A moment hierarchy for spins 1 on a triangulated polyhedron with 14 vertices

All 14 sites have spin s = 1. H = Σ J Sᵢ·Sⱼ over 36 bonds:
J = 1 on the path 1–2–…–14, 1–4, 1–5, 1–6, 2–4, 2–6, 3–6, 3–7, 4–7, 4–8, 5–8, 5–10, 5–14, 6–14, 7–13, 7–14, 8–10, 8–13, 9–11, 9–13, 10–12, 10–14, 11–13, 12–14
It has 4,782,969 states and 8 site symmetries. Enclose its ground-state energy E₀.

Bounds are rounded outwards (lower ones down, upper ones up). Gaps and percentages come from the printed bounds.

Luttinger–Tisza. As a matrix, J + diag(μ) ⪰ 0 for μ = 2 on {1,2,3,9,11,12} and 3 on {4…8,10,13,14}. Then H + ½Σ μSᵢ² is a sum of squares, and E₀ ≥ −½Σ μ s(s+1) = −½(6×2×2 + 8×3×2) ≥ −36.000. With s² instead, unentangled states have ⟨H⟩ ≥ −18.000.

Or split H into solvable pieces and their symmetry images, and add up the minima. S(A) sums the spins on the sites A:
  0.25 S(1,2,4)² ≥ 0 [8 images]
  0.25 S(1,4,5)² ≥ 0 [8 images]
  0.25 S(4,5,8)² ≥ 0 [8 images]
Pairs in several pieces get their full J: 2×0.5 = 1 on 1–2, 1–4, 1–5, 2–4, 4–5, 4–8, 5–8 (and pairs equivalent by symmetry). Subtract the squares' s(s+1) terms, 18×2 = 36. So E₀ ≥ −36.

From above, couple spins of sizes a and b to c (a ⊗ b → c), step by step. In a coupled state Sᵢ acts as gᵢS(A) (projection theorem), with g = 1 at first. Joining A to B adds the energy K times the product S(A)·S(B), where K = Σ J gᵢgⱼ over the bonds between them:
  Align S(1,3) to 2: g = 1/2.
  Align S(4,6) to 2: g = 1/2.
  Align S(5,7) to 2: g = 1/2.
  Align S(8,14) to 2: g = 1/2.
  Align S(9,12) to 2: g = 1/2.
  Align S(10,13) to 2: g = 1/2.
  S(9,12) with S(10,13), 2 ⊗ 2 → 2: product (6 − 6 − 6)/2 = −3, K = 4×1×(1/2)×(1/2) = 1, energy −3; g scales by 1/2 and 1/2.
  S(1,3) with S(4,6), 2 ⊗ 2 → 2: product (6 − 6 − 6)/2 = −3, K = 4×1×(1/2)×(1/2) = 1, energy −3; g scales by 1/2 and 1/2.
  S(1,3,4,6) with S₂, 2 ⊗ 1 → 1: product (2 − 6 − 2)/2 = −3, K = 4×1×(1/4) = 1, energy −3; g scales by (6 − 3)/2 = 3/2 and −1/2.
  S(9,10,12,13) with S₁₁, 2 ⊗ 1 → 1: product (2 − 6 − 2)/2 = −3, K = 4×1×(1/4) = 1, energy −3; g scales by (6 − 3)/2 = 3/2 and −1/2.
  S(1,2,3,4,6) with S(5,7), 1 ⊗ 2 → 1: product (2 − 2 − 6)/2 = −3, K = 6×1×(3/8)×(1/2) = 1.125, energy −3.375; g scales by (2 − 3)/2 = −1/2 and 3/2.
  S(8,14) with S(9…13), 2 ⊗ 1 → 1: product (2 − 6 − 2)/2 = −3, K = 6×1×(3/8)×(1/2) = 1.125, energy −3.375; g scales by (6 − 3)/2 = 3/2 and −1/2.
  S(1…7) with S(8…14), 1 ⊗ 1 → 0: product (0 − 2 − 2)/2 = −2, K = 4×1×(−3/16)×(3/4) + 4×1×(3/4)×(3/4) = 1.6875, energy −3.375.
So E₀ ≤ −4×3 − 3×3.375 = −22.125, with S = 0.

Matrix-product states of spin 0 keeping 10, 30, 100 and 300 multiplets (3 s) certify E₀ ≤ −23.438, −23.648, −23.659 and −23.659. From below, minimize ⟨H⟩ over moments that obey ⟨O†O⟩ ≥ 0 for O in a growing span of operators, and two commutator conditions that any ground state meets. Quadratics are Sᵢ·Sⱼ, Sᵢ×Sⱼ and the symmetric traceless tensors SᵢᵃSⱼᵇ (also with i = j). Gaps are relative to the best trial energy, −23.659:
  the identity and the 14 spins, which is Luttinger–Tisza with the best μ (22 moments, <0.1 s): E₀ ≥ −36.000, gap 52%
  + quadratics on the 36 bonds (320 moments, 0.2 s): E₀ ≥ −25.298, gap 6.9%
  + quadratics on 74 pairs within distance 2 (669 moments, 1 s): E₀ ≥ −24.422, gap 3.2%
  + quadratics on all 91 pairs (704 moments, 1 s): E₀ ≥ −24.365, gap 3.0%
  + ⟨[H, Sᵢ·Sⱼ×Sₖ]⟩ = 0 (704 moments, 1 s): E₀ ≥ −24.357, gap 3.0%
  + ⟨[O†, [H, O]]⟩ ≥ 0 (704 moments, 3 s): E₀ ≥ −24.258, gap 2.5%
So −1.7328 ≤ E₀/14 ≤ −1.6899. Entanglement gains at least −18 + 23.659 = 5.659, and the enclosure's width, 0.599, is 11% of that.

The quadratics gain 11.635 in reaching −24.365. That bound falls to −25.545 (10% of the gain lost) without Sᵢ·Sⱼ, falls to −30.290 (51% of the gain lost) without Sᵢ×Sⱼ and barely changes without the tensors.

Uncertified mean ⟨Sᵢ·Sⱼ⟩ in the last relaxation (trial state in brackets), for 43 of the 91 pairs:
  distance 1: −0.955 (−1.027) on 4 pairs like 1–2, −0.643 (−0.624) on 8 pairs like 1–4, −0.773 (−0.797) on 4 pairs like 1–5, −0.538 (−0.451) on 4 pairs like 2–4, −0.616 (−0.561) on 8 pairs like 4–5, −0.533 (−0.475) on 4 pairs like 4–8, −0.747 (−0.795) on 4 pairs like 5–8
  distance 2: 0.929 (0.938) on 2 pairs like 1–3
  distance 3: −0.447 (−0.489) on 4 pairs like 1–9
  distance 4: −0.359 (−0.414) on 2–11
The pieces' gap of 52% arises as the trial state's unrounded correlations give 0.25 S(1,2,4)² ≈ 0.45 against 0, 0.25 S(1,4,5)² ≈ 0.51 against 0 and 0.25 S(4,5,8)² ≈ 0.58 against 0.

With ⟨H⟩ at most the trial energy, quadratics and commutators certify that in any ground state ⟨Sᵢ·Sⱼ⟩, averaged over the 4 pairs like 2–4, is in [−1.092, 0.158], which leaves its sign open. Likewise S(S+1) ≤ 5.5, so the total spin is at most 1.